Temple and Schur bounds for V₄ as an open chain of 4

Sites 1, 4 are V⁴⁺ (s = 1/2); sites 2, 3 are V³⁺ (s = 1). H = Σ J Sᵢ·Sⱼ over 3 bonds (model values, cm⁻¹):
J = 26 on 2–3
J = 20 on 3–4
J = 18 on 1–2
Bound E(S), the lowest energy of total spin S, and find the ground state's spin.

Bounds are rounded outwards (lower ones down, upper ones up), and the squared elements w and the terms of Schur's sum are rounded up. Errors and differences come from the printed numbers.

With S(…) summing spins, H is H₀ = 20 S(1,3)·S(2,4) plus V = −2 S₁·S₂ − 20 S₁·S₄ + 6 S₂·S₃. If S(1,3) and S(2,4) have spins a and b, H₀ has Kambe's levels ε = −10 a(a+1) − 10 b(b+1) + 10 S(S+1). Piece by piece,
  −2 S₁·S₂ ≥ −2×(1/2)×1 = −1
  −20 S₁·S₄ ≥ −20×(1/2)×(1/2) = −5
  6 S₂·S₃ ≥ −6×1×(1 + 1) = −12
So V ≥ −1 − 5 − 12 = −18.

By Weyl, a sector's nth level is at least its nth ε − 18; ρ is this bound for n = 2. Its first Kambe state has ⟨H⟩ = η ≥ E, where each bond of V adds J × projection factors × the dot product of the groups it joins. V's squared elements w to other states follow from 6j symbols, and only nonzero ones are listed. Temple gives E ≥ η − Σw/(ρ − η) if η < ρ. The Schur complement gives E ≥ L if L < ρ and Σ w/(ε − 18 − L) ≤ η − L.

S = 1, 4 multiplets: (a, b) = (3/2, 3/2) at ε = −55, (1/2, 3/2) at −25, (3/2, 1/2) at −25, (1/2, 1/2) at 5.
  η = −55 − 2×(1/3)×(2/3)×(−11/4) − 20×(1/3)×(1/3)×(−11/4) + 6×(2/3)×(2/3)×(−11/4) = −55, and ρ = −43.
  To (1/2, 3/2) at −25: w = (−2×2 − 20 − 2×6)²×5/81 = 80
  To (3/2, 1/2) at −25: w = (−2 + 20 + 2×6)²×5/81 < 55.56
  To (1/2, 1/2) at 5: w = (−2 + 20 − 6)²×10/81 < 17.78
  Temple: E ≥ −55 − 153.34/12 ≥ −67.78.
  Schur: L = −62.37 works, as 80/19.37 + 55.56/19.37 + 17.78/49.37 ≤ 4.131 + 2.869 + 0.361 = 7.361 ≤ 7.37.

S = 0, 2 multiplets: (a, b) = (3/2, 3/2) at ε = −75, (1/2, 1/2) at −15.
  η = −75 − 2×(1/3)×(2/3)×(−15/4) − 20×(1/3)×(1/3)×(−15/4) + 6×(2/3)×(2/3)×(−15/4) = −75, and ρ = −33.
  To (1/2, 1/2) at −15: w = (−2 + 20 − 6)²×2/9 = 32
  Temple: E ≥ −75 − 32/42 ≥ −75.77.
  Schur: L = −75.75 works, as 32/42.75 ≤ 0.749 ≤ 0.75.

Diagonalization certifies −60.342 ≤ E(1) ≤ −60.341. Errors from that upper end, relative to η − E ≈ −55 + 60.341 = 5.341, with Schur and Ritz keeping the lowest Kambe states exactly:
  Weyl: ≥ −73 (237%)
  Temple: ≥ −67.78 (139%)
  1 state: ≥ −62.37 (38%), ≤ −55 (100%)
  3 states: ≥ −60.48 (2.6%), ≤ −60.02 (6.0%)
Second-order perturbation theory, −55 − 80/30 − 55.56/30 − 17.78/60 ≈ −59.82, is too high by 9.8% of η − E.

For other spins Weyl gives E(2) ≥ −33 from (3/2, 3/2), E(3) ≥ 27 from (3/2, 3/2). So S = 0 is lowest, by between −60.342 + 75 = 14.658 and −60.341 + 75.75 = 15.409 cm⁻¹.